Twelve spin-½ fermions on Haldane's sphere at 2l = 8 with Gaussian repulsion, total spin 0

N = 12 spin-½ fermions share the 9 orbitals of one Landau level on a sphere, a finite shell with l = 4. That is the value 2l = (3/4) N − 1 of the singlet ν = 4/3 state. With n_m the number of pairs of angular momentum 2l − m (spin triplets for odd m, singlets otherwise), and Haldane's pseudopotentials V_m as coefficients,
H = 0.86 n₀ + 0.749 n₁ + 0.663 n₂ + 0.595 n₃ + 0.543 n₄ + 0.505 n₅ + 0.477 n₆ + 0.459 n₇ + 0.451 n₈.
These are the rounded values for exp(−r²/18) in the n = 0 Landau level, with r the chord in magnetic lengths ℓ and radius √4. There is no neutralizing background. Bound the lowest energy E with total spin S = 0.

Bounds are rounded outwards (lower ones down, upper ones up), and the certificate's constant down. Gaps come from the printed numbers, and the shares of the excess are rounded to sum to 100%.

The 9 numbers n_m ≥ 0 sum to 66, of which S(S + 1)/2 + 3N(N − 2)/8 = 45 are triplets. Spread evenly over the pair states they give 42.8139, the mean energy of all 2,520 states with S = S_z = 0. The best S = 0 vector in 500 occupation states (80 ms) gives E ≤ 42.1954. Gaps to the upper bound are given as shares of the 0.6185 gained below that mean.

Minimizing ⟨H⟩ over mean n_m, under conditions that every state obeys, bounds E from below. The rank-k density multipole has the square G_k = 12 + 2 Σ R_k(m) n_m ≥ 0, where the 6j symbol in R_k(m) = 9(−1)^m{4 4 8−m; 4 4 k} makes it a polynomial in x = (8 − m)(9 − m)/40 − 1: R₁ = x, R₂ = (120 x² + 3 x − 40)/77. The spin density gives G′_k = 36 + 2 (Σ_triplet − 3 Σ_singlet) R_k n_m ≥ 0. The six holes form h_m = n_m − (1/3) w_m ≥ 0 pairs in a channel of w_m states, so n₀ ≥ 17/3, n₁ ≥ 15, n₂ ≥ 13/3 and so on.
With G₁ alone, the minimum 41.6930 has n₁ = 84/13, n₂ = 21 and n₃ = 501/13, where R₁ ≈ 0.400, 0.050, −0.250 and G₁ = 0.
With G₁ and G₂ alone, the minimum 42.1582 has n₁ ≈ 33.21, n₃ = 45/13, n₄ = 21 and n₇ = 25/3, where R₂ ≈ −0.255, −0.432, −0.149, 0.850 and G₁ = G₂ = 0.
With G₁, …, G₃ alone, the minimum 42.1670 has n₀ ≈ 3.11, n₁ ≈ 26.30, n₃ ≈ 11.01, n₄ ≈ 17.89 and n₇ = 100/13, where R₃ ≈ 0.255, −0.509, 0.318, 0.474, −0.700 and G₁ = G₂ = G₃ = 0.
With G₁, …, G₄ alone, the minimum 42.1678 has n₀ ≈ 3.34, n₁ ≈ 25.45, n₂ ≈ 0.718, n₃ ≈ 11.66, n₄ ≈ 16.94 and n₇ = 150/19, where R₄ ≈ 0.098, −0.392, 0.360, 0.290, −0.233, 0.500 and G₁ = G₂ = G₃ = G₄ = 0.
Each row gives the bound, and the multipole that its minimum violates most (relative to its constant term), both from unrounded n_m.
conditions | E ≥ | gap | worst multipole | time
G_k, k ≤ 1 | 41.6930 | 81% | G₂ = −46 | <1 ms
G_k, k ≤ 2 | 42.1582 | 6.0% | G′₃ = −67 | <1 ms
G_k, k ≤ 3 | 42.1670 | 4.6% | G₅ = −18 | <1 ms
G_k, k ≤ 4 | 42.1678 | 4.5% | G₅ = −17 | <1 ms
G_k, k ≤ 5 | 42.1731 | 3.6% | G₆ = −18 | 1 ms
G_k, k ≤ 6 | 42.1754 | 3.2% | all ≥ 0 | 2 ms
all G_k, G′_k | 42.1754 | 3.2% | all ≥ 0 | 2 ms
+ holes | 42.1825 | 2.1% | all ≥ 0 | 4 ms
Onsager's choice, subtracting the potential's own multipole expansion, gives 42.1616 (gap 5.5%).

A rounded certificate for the full linear program subtracts
0.11569 G₁ + 0.01012 G₂ + 0.00009 G₅ + 0.00283 h₀ + 0.00088 h₅ + 0.00022 h₆ + 0.00054 h₈ − 0.00012 (triplets − 45)
from H, leaving the constant −1.493457 and pair energies ≥ 0.661751. So E ≥ 66·0.661751 − 1.493457 ≥ 42.1821. The best trial state's excess of 0.0133 over that sits, by unrounded values, in G₂ (76%), h₅ (14%) and G₅ (5%), with the other 5% in smaller terms. The unrounded certificate, which isn't printed, proves the stronger 42.1825.

For cubic O, O†O + OO† has no three-body part, so it constrains the n_m too. Its positivity for O = a†a†a† (T1: 18 blocks up to 3×3, 20 ms) leaves the bound as it is. Adding O = a†a†a (T2: 24 blocks up to 9×9, 50 ms) gives 42.1893 (gap 0.99%). In all, 42.1893 ≤ E ≤ 42.1954, with the lower bound from the run with T2, whose own certificate isn't printed.

The mean n_m at each optimum, and the structure factor from all the unrounded n_m (uncertified):
m | x | spread evenly | linear program | + T1, T2 | best trial
0 | 0.80 | 7.93 | 5.67 | 5.67 | 5.70
1 | 0.40 | 18.75 | 18.71 | 18.00 | 18.01
2 | 0.05 | 6.07 | 5.63 | 7.69 | 8.22
3 | −0.25 | 13.75 | 15.05 | 14.88 | 13.82
4 | −0.50 | 4.20 | 7.70 | 4.66 | 4.51
5 | −0.70 | 8.75 | 7.00 | 8.24 | 9.19
6 | −0.85 | 2.33 | 1.67 | 2.48 | 2.14
7 | −0.95 | 3.75 | 4.25 | 3.88 | 3.99
8 | −1.00 | 0.47 | 0.33 | 0.50 | 0.42
G_k/12 for k = 1, …, 8, linear program: 0, 0, 0.59, 0.45, 0, 0.50, 0.77, 0.39.
+ T1, T2: 0.00, 0.04, 0.39, 0.61, 0.43, 0.40, 0.48, 0.44.
Best trial: 0.00, 0.08, 0.36, 0.53, 0.56, 0.52, 0.43, 0.35.

The same conditions, spin by spin:
S | E ≥ | E ≤
0 | 42.1893 | 42.1954
1 | 42.1895 | 42.2096
2 | 42.1902 | 42.2132
3 | 42.1937 | 42.2217
No spin is excluded for the ground state. A Zeeman term −B S_z forces S = 3 when B > 0.0315.